Contact forces on a line: energy bounds for ABCD with masses 6 : 1 : 1 : 1

Particles on a continuous line, at zero total momentum, have H = Σpᵢ²/2mᵢ − Σgᵢⱼ δ(xᵢ − xⱼ), with ħ = 1, masses m_A = 6, m_B = 1, m_C = 1 and m_D = 1, and couplings g_AB = 4, g_AC = 4, g_AD = 0, g_BC = 0, g_BD = 2 and g_CD = −1. Bound the bottom E of the spectrum of ABCD, and test its stability.

Bounds given as decimals are rounded outwards (lower ones down, upper ones up), and decimal values of ε down. Percentages come from the printed numbers.

Pairs. If the kinetic energy is shared out as Σaᵢⱼpᵢⱼ², with pᵢⱼ conjugate to xᵢ − xⱼ, each attractive pair contributes at least −g²/4a. With μ the reduced mass, the naive a = 1/(6μ) drops the pairs' overall motion, and Hall and Post's a = (mᵢ + mⱼ)/(2μΣm) does not. Their optimized version also mixes spectators' momenta into each pᵢⱼ (particles are numbered alphabetically). Percentages are gaps to the best upper bound, relative to its size.
The attractive pairs AB, AC and BD get a = (7/36, 7/36, 1/3) and E ≥ −144/7 − 144/7 − 3 = −309/7 (208%), or a = (49/108, 49/108, 2/9) and E ≥ −432/49 − 432/49 − 9/2 = −2169/98 (55%). With p₁₂ = (p₁ − p₂)/2 + (149/350)p₃ + (81/350)p₄, p₁₃ = (p₁ − p₃)/2 + (155/362)p₂ + (139/362)p₄ and p₂₄ = (p₂ − p₄)/2 + (783/2078)p₁ + (767/2078)p₃, the shares can be a = (0.5698, 0.5801, 0.6913), rounded down, and E ≥ −15.37 (7.3%).

Orderings. Cut space into the orderings of the particles, and split each contact's g into shares y and y′ for the two orderings that meet there. In one ordering, give the particles numbers u that step up by y from left to right. Completing the squares |∂ᵢΨ + 2mᵢuᵢΨ|², with Σmu shifted to 0, absorbs those shares and leaves the energy ε = −2[Σmu² − (Σmu)²/Σm], so E ≥ min ε. One choice is y = g/2. Another is Barta's, 2mᵢuᵢ = −∂ᵢ ln ψ for ψ = exp(−Σκᵢⱼ|xᵢ − xⱼ|) with κ = μg, and then ε is ψ's local energy. Mirror images are counted together.
Here κ = 24/7 (AB), 24/7 (AC), 0 (AD), 0 (BC), 1 (BD) and −1/2 (CD).
ordering | ε for y = g/2 | 2mu from ψ | its ε
ABCD | −124/9 | −48/7, 17/7, 55/14, 1/2 | −14.71
ABDC | −26 | −48/7, 17/7, 3/2, 41/14 | −12.29
ACBD | −208/9 | −48/7, 55/14, 17/7, 1/2 | −14.71
ACDB | −17 | −48/7, 55/14, −3/2, 31/7 | −22.57
ADBC | −28/9 | −48/7, −1/2, 31/7, 41/14 | −18.14
ADCB | −7/9 | −48/7, −1/2, 41/14, 31/7 | −18.14
BACD | −20 | −31/7, 0, 55/14, 1/2 | −17.65
BADC | −64/9 | −31/7, 0, 3/2, 41/14 | −15.22
BCAD | −112/9 | −31/7, −41/14, 48/7, 1/2 | −18.14
BDAC | −88/9 | −31/7, 3/2, 0, 41/14 | −15.22
CABD | −32 | −41/14, 0, 17/7, 1/2 | −7.37
CBAD | −112/9 | −41/14, −31/7, 48/7, 1/2 | −18.14
Halving is limited by CABD, where u = (0, 2, 4, 5) and E ≥ −2[65 − 21²/9] = −32 (123%). Barta's choice is limited by ACDB, and gives E ≥ −22.57 (58%).

Best shares. Maximizing min ε, with y + y′ ≥ g at each contact, is a convex problem, whose solution is rounded here. The last column compares its multipliers with the orderings' probabilities in the best one-term trial state, each rounded so that they add up to 1.
ordering | y | ε | probability
ABCD | 2.1, 0.19, −1.41 | −14.69 | 0.101 / 0.093
ABDC | 1.95, −0.28, 0.41 | −14.62 | 0.020 / 0.025
ACBD | 2.15, −0.19, −0.39 | −14.69 | 0.088 / 0.110
ACDB | 2.21, −2.66, 2.39 | −14.66 | 0.054 / 0.025
ADBC | 0.16, 2.28, −0.55 | −14.63 | 0.015 / 0.016
ADCB | 0.23, 1.66, 0.55 | −14.54 | 0.011 / 0.013
BACD | 1.9, 1.89, −1.57 | −14.55 | 0.181 / 0.165
BADC | 2.05, 0.94, 0.57 | −14.70 | 0.036 / 0.044
BCAD | 0.17, 2.11, −0.23 | −14.67 | 0.116 / 0.104
BDAC | 2.75, −0.94, 1.79 | −14.54 | 0.079 / 0.052
CABD | 1.85, 1.73, −0.75 | −14.59 | 0.171 / 0.230
CBAD | −0.17, 2.27, −0.16 | −14.62 | 0.128 / 0.123
So E ≥ −14.70, and with six decimals in y, E ≥ −14.62 (2.1%, 0.1 s).

Upper bounds. The state exp(−Σ c × gap between neighbours) is continuous if each rate c depends only on the two groups that the gap separates, and an ordering then has weight Π1/c, as does its mirror image.
Barta's ψ has c = 48/7 (A|BCD), 31/7 (B|ACD), 41/14 (C|ABD), 1/2 (D|ABC), 31/7 (AB|CD), 41/14 (AC|BD) and 103/14 (AD|BC), and the weighted mean of its unrounded ε gives E ≤ −13.66. Rates (7.1, 4, 3.4, 0.91, 4.5, 3.8, 7.1) give −14.20, and a sum of six such terms gives −14.32 (3.8 s).

Result. The same method bounds the fragments, whose energies are the break-up thresholds. For the whole cluster, −14.62 ≤ E ≤ −14.32. The thresholds obey E(ABC) ≥ −13.79, E(ABD) ≥ −8.42, E(BD) + E(AC) ≥ −7.86 and E(ACD) ≥ −6.86, and the rest are no lower than the last, so ABCD is stable by at least 0.53.